Density-matrix bounds for phosphaethene (H₂CPH) as the orbital space grows

The model geometry is planar Cs, with these bond lengths in Å: C–P 1.67; C–H1 1.09; C–H2 1.09; P–H3 1.43. Angles: H1–C–P 119°, H2–C–P 125°, H3–P–C 97°. Dihedral: H1–C–P–H3 180°. H(M) is the Coulomb Hamiltonian of 10 electrons in the 5 highest filled orbitals of restricted Hartree–Fock/cc-pVDZ and the first M − 5 of their MP2 natural virtual orbitals, with 7 inner orbitals (6 a′, 1 a″) kept full. This finite model is defined by its integrals in double precision, and its lower bounds say nothing about the continuum.

Orbitals (Cs labels; main atomic weights; outer means beyond the valence shells):
1 (a′): σ(C–P, C–H, P–H); P 3s 34%, C 2p 21%, H3 1s 13%
2 (a′): σ(C–H); C 2p 53%, H2 1s 22%
3 (a′): σ(C–P, C–H, P–H); C 2p 34%, P 3p 29%, H3 1s 21%
4 (a′): mixed; P 3p 59%, P 3s 18%
5 (a″): π(C–P); P 3p 51%, C 2p 48%
6 (a″): π*(C–P); C 2p 50%, P 3p 49%
7 (a′): σ*(C–P); P 3p 51%, C 2p 23%
8 (a′): σ*(P–H3); H3 1s 30%, P 3p 28%, P 3s 12%, non-valence 14%
9 (a′): σ*(C–H); C 2p 36%, H1 1s 23%, H2 1s 22%, non-valence 13%
10 (a′): outer
11 (a′): σ*(C–H); C 2s 33%, H1 1s 23%, H2 1s 19%, non-valence 14%

E(M) is its lowest singlet eigenvalue, in millihartree (mEh) from the Hartree–Fock determinant Φ, at −380.3100 hartree. How tight are the lower bounds at M = 6, 7, 8, 9, 10 and 11, and does a bound for one space hold in the next?

Energy bounds are rounded outwards (lower ones down, upper ones up), and the tabulated MP2, CCSD and CCSD(T) energies towards E. The gaps and percentages that follow come from the printed numbers, and are rounded up where marked ≤.

⟨H⟩ is linear in the one- and two-electron density matrices (the moments), so its minimum under conditions that every state obeys is a lower bound, here certified in interval arithmetic. The minimizing moments are called the optimum. With annihilators a, occupations n = a†a and their total N, ⟨B†B⟩ ≥ 0 for any linear combination B of monomials aa (D), a†a† (Q) or a†a (G). For aaa (T1) or a†aa (T2), the three-electron terms cancel in ⟨B†B + BB†⟩ ≥ 0. The moments are spin-invariant, and obey the sum rules ⟨X(N − 10)⟩ = ⟨XS_z⟩ = 0 for X = 1 or a†a.

The MP2 occupations of orbitals 6 to 11 are 0.054, 0.026, 0.018, 0.015, 0.012, 0.0094. Full CI gives the trial states Ψ, which are numerically exact.
M | determinants | totally symmetric singlet functions | distinct moments | E ≤
6 | C(6,5)² = 36 | 13 | 204 | −27.9175
7 | C(7,5)² = 441 | 106 | 365 | −46.4650
8 | C(8,5)² = 3,136 | 616 | 616 | −61.912
9 | C(9,5)² = 15,876 | 2,744 | 990 | −75.944
10 | C(10,5)² = 63,504 | 9,996 | 1,526 | −91.11
11 | C(11,5)² = 213,444 | 31,248 | 2,269 | −106.34

Lower bounds, each with its gap over the correlation energy −E(M) and its seconds (– was not run):
M | DQ | DQG | DQG+T1 | DQG+T1+T2
6 | −27.9176 (≤ 0.00036%, 0.03) | −27.9176 (≤ 0.00036%, 0.06) | −27.9176 (≤ 0.00036%, 0.1) | −27.9176 (≤ 0.00036%, 0.5)
7 | −132.5 (185%, 0.07) | −48.77 (5.0%, 0.1) | −47.803 (2.9%, 0.3) | −46.5049 (0.086%, 2.2)
8 | −215.4 (248%, 0.2) | −70.65 (14%, 0.4) | −65.55 (5.9%, 0.8) | −62.120 (0.34%, 7.8)
9 | −495 (552%, 0.7) | −93.95 (24%, 1.3) | −82.86 (9.1%, 2.3) | −76.359 (0.55%, 24)
10 | −813 (792%, 1.4) | −115.1 (26%, 2.5) | −100.29 (10%, 5.5) | –
11 | −1577 (1383%, 8.6) | −138.5 (30%, 9.1) | −119.50 (12%, 20) | –
At M = 6 there are only two holes, for which Q is exact.

At M = 7 (moments are uncertified), the DQG optimum violates T1, for example on orbitals 3 [σ(C–P, C–H, P–H)], 4 [mixed], 5 [π(C–P)], 6 [π*(C–P)] and 7 [σ*(C–P)]. Take B₁ = a₄↑a₃↓a₃↑, B₂ = a₅↓a₅↑a₄↑, B₃ = a₆↓a₆↑a₄↑ and B₄ = a₇↓a₇↑a₄↑ (braces are anticommutators).
rounded mean of | Ψ | DQG
{B₁†, B₁} = n₃↑n₃↓n₄↑ + (1−n₃↑)(1−n₃↓)(1−n₄↑) = 1 − n₃↑ − n₃↓ − n₄↑ + n₃↑n₃↓ + n₃↑n₄↑ + n₃↓n₄↑ | 0.9848 | 0.9843
{B₂†, B₂} = n₄↑n₅↑n₅↓ + (1−n₄↑)(1−n₅↑)(1−n₅↓) | 0.9503 | 0.9485
{B₃†, B₃} = n₄↑n₆↑n₆↓ + (1−n₄↑)(1−n₆↑)(1−n₆↓) | 0.0383 | 0.0406
{B₄†, B₄} = n₄↑n₇↑n₇↓ + (1−n₄↑)(1−n₇↑)(1−n₇↓) | 0.0046 | 0.0042
{B₁†, B₂} = [n₄↑ + (1−n₄↑)]a†₃↑a†₃↓a₅↓a₅↑ = a†₃↑a†₃↓a₅↓a₅↑ | 0.0028 | 0.0021
{B₁†, B₃} = [n₄↑ + (1−n₄↑)]a†₃↑a†₃↓a₆↓a₆↑ = a†₃↑a†₃↓a₆↓a₆↑ | −0.0122 | −0.0088
{B₁†, B₄} = [n₄↑ + (1−n₄↑)]a†₃↑a†₃↓a₇↓a₇↑ = a†₃↑a†₃↓a₇↓a₇↑ | −0.0423 | −0.0491
{B₂†, B₃} = [n₄↑ + (1−n₄↑)]a†₅↑a†₅↓a₆↓a₆↑ = a†₅↑a†₅↓a₆↓a₆↑ | −0.1816 | −0.1890
{B₂†, B₄} = [n₄↑ + (1−n₄↑)]a†₅↑a†₅↓a₇↓a₇↑ = a†₅↑a†₅↓a₇↓a₇↑ | −0.0124 | −0.0093
{B₃†, B₄} = [n₄↑ + (1−n₄↑)]a†₆↑a†₆↓a₇↓a₇↑ = a†₆↑a†₆↓a₇↓a₇↑ | 0.0054 | 0.0055
For B = B₁ − 3B₂ − 15B₃ + 18B₄, the last column gives ⟨B†B + BB†⟩ = 0.9843 + 9×0.9485 + 225×0.0406 + 324×0.0042 − 6×0.0021 + 30×0.0088 − 36×0.0491 − 90×0.1890 + 108×0.0093 − 540×0.0055 = −0.4752, against 0.5510 in Ψ. Alone, this 4×4 block gives E ≥ −48.74, closing 1.3% of the gap.

At M = 7, the DQG optimum violates T2, for example on orbitals 5 [π(C–P)], 6 [π*(C–P)] and 7 [σ*(C–P)]. Take B₁ = a†₅↓a₇↑a₆↑, B₂ = a†₆↓a₇↑a₅↑ and B₃ = a†₇↓a₆↑a₅↑.
rounded mean of | Ψ | DQG
{B₁†, B₁} = (1−n₅↓)n₆↑n₇↑ + n₅↓(1−n₆↑)(1−n₇↑) = n₅↓ − n₅↓n₆↑ − n₅↓n₇↑ + n₆↑n₇↑ | 0.9467 | 0.9460
{B₂†, B₂} = n₅↑(1−n₆↓)n₇↑ + (1−n₅↑)n₆↓(1−n₇↑) | 0.0395 | 0.0413
{B₃†, B₃} = n₅↑n₆↑(1−n₇↓) + (1−n₅↑)(1−n₆↑)n₇↓ | 0.0031 | 0.0015
{B₁†, B₂} = −[n₇↑ + (1−n₇↑)]a†₆↑a†₆↓a₅↓a₅↑ = −a†₆↑a†₆↓a₅↓a₅↑ | 0.1816 | 0.1890
{B₁†, B₃} = [n₆↑ + (1−n₆↑)]a†₇↑a†₇↓a₅↓a₅↑ = a†₇↑a†₇↓a₅↓a₅↑ | −0.0124 | −0.0093
{B₂†, B₃} = −[n₅↑ + (1−n₅↑)]a†₇↑a†₇↓a₆↓a₆↑ = −a†₇↑a†₇↓a₆↓a₆↑ | −0.0054 | −0.0055
For B = B₁ − 5B₂ − 7B₃, the last column gives ⟨B†B + BB†⟩ = 0.9460 + 25×0.0413 + 49×0.0015 − 10×0.1890 + 14×0.0093 − 70×0.0055 = −0.0928, against 0.0657 in Ψ. Alone, this 3×3 block gives E ≥ −48.73, closing 1.7% of the gap.

At M = 8, the DQG optimum violates T1, for example on orbitals 3 [σ(C–P, C–H, P–H)], 4 [mixed], 6 [π*(C–P)] and 7 [σ*(C–P)]. Take B₁ = a₇↑a₆↑a₃↑ and B₂ = a₇↑a₆↑a₄↑.
rounded mean of | Ψ | DQG
{B₁†, B₁} = n₃↑n₆↑n₇↑ + (1−n₃↑)(1−n₆↑)(1−n₇↑) = 1 − n₃↑ − n₆↑ − n₇↑ + n₃↑n₆↑ + n₃↑n₇↑ + n₆↑n₇↑ | 0.0037 | 0.0038
{B₂†, B₂} = n₄↑n₆↑n₇↑ + (1−n₄↑)(1−n₆↑)(1−n₇↑) | 0.0045 | 0.0009
{B₁†, B₂} = [n₆↑n₇↑ − (1−n₆↑)(1−n₇↑)]a†₃↑a₄↑ = −(1 − n₆↑ − n₇↑)a†₃↑a₄↑ | −0.0033 | −0.0036
In the last column the cross term's size exceeds the Cauchy–Schwarz limit √(0.0038×0.0009) = 0.0018. For B = B₁ + B₂, ⟨B†B + BB†⟩ = 0.0038 + 0.0009 − 2×0.0036 = −0.0025, against 0.0016 in Ψ. Alone, this 2×2 block gives E ≥ −70.59, closing 0.7% of the gap.

At M = 8, the DQG optimum violates T2, for example on orbitals 3 [σ(C–P, C–H, P–H)], 4 [mixed], 6 [π*(C–P)] and 7 [σ*(C–P)]. Take B₁ = a†₄↓a₇↑a₆↑, B₂ = a†₆↓a₇↑a₄↑ and B₃ = a†₆↓a₇↑a₃↑.
rounded mean of | Ψ | DQG
{B₁†, B₁} = (1−n₄↓)n₆↑n₇↑ + n₄↓(1−n₆↑)(1−n₇↑) = n₄↓ − n₄↓n₆↑ − n₄↓n₇↑ + n₆↑n₇↑ | 0.9419 | 0.9430
{B₂†, B₂} = n₄↑(1−n₆↓)n₇↑ + (1−n₄↑)n₆↓(1−n₇↑) | 0.0063 | 0.0053
{B₃†, B₃} = n₃↑(1−n₆↓)n₇↑ + (1−n₃↑)n₆↓(1−n₇↑) | 0.0065 | 0.0028
{B₁†, B₂} = −[n₇↑ + (1−n₇↑)]a†₆↑a†₆↓a₄↓a₄↑ = −a†₆↑a†₆↓a₄↓a₄↑ | 0.0324 | 0.0583
{B₁†, B₃} = −[n₇↑ + (1−n₇↑)]a†₆↑a†₆↓a₄↓a₃↑ = −a†₆↑a†₆↓a₄↓a₃↑ | 0.0118 | 0.0155
{B₂†, B₃} = [(1−n₆↓)n₇↑ − n₆↓(1−n₇↑)]a†₄↑a₃↑ = −(n₆↓ − n₇↑)a†₄↑a₃↑ | −0.0012 | −0.0028
For B = B₁ − 9B₂ − 8B₃, the last column gives ⟨B†B + BB†⟩ = 0.9430 + 81×0.0053 + 64×0.0028 − 18×0.0583 − 16×0.0155 − 144×0.0028 = −0.1491, against 0.9234 in Ψ. Alone, this 3×3 block gives E ≥ −70.62, closing 0.3% of the gap.

The best bounds enclose the fall in E at each step. The last two columns name the first trial state that lies below the smaller space's lower bound.
step | at least | at most | undercuts DQG | undercuts DQ
6 → 7 | −27.9176 − (−46.4650) = 18.5474 | −27.9175 − (−46.5049) = 18.5874 | M = 7 | M = 7
7 → 8 | −46.5049 − (−61.912) = 15.4071 | −46.4650 − (−62.120) = 15.655 | M = 8 | none here
8 → 9 | −62.120 − (−75.944) = 13.824 | −61.912 − (−76.359) = 14.447 | M = 9 | none here
9 → 10 | −76.359 − (−91.11) = 14.751 | −75.944 − (−100.29) = 24.346 | M = 11 | none here
10 → 11 | −100.29 − (−106.34) = 6.05 | −91.11 − (−119.50) = 28.39 | none here | none here
So a bound does not carry over: the best one for M = 6, 7, 8, 9 or 10 is provably false in the next space.

Floating-point approximations, and the side of E(M) on which the bounds put them:
M | MP2 | CCSD | CCSD(T)
6 | −15.6 above | −27.9175 undecided | −27.9175 undecided
7 | −34.4 above | −46.06 above | −46.287 above
8 | −46.0 above | −61.38 above | −61.69 above
9 | −58.8 above | −75.18 above | −75.66 above
10 | −74.7 above | −89.90 above | −90.68 above
11 | −86.7 above | −104.78 above | −105.80 above
With all 35 virtual orbitals, MP2 gives −207.6.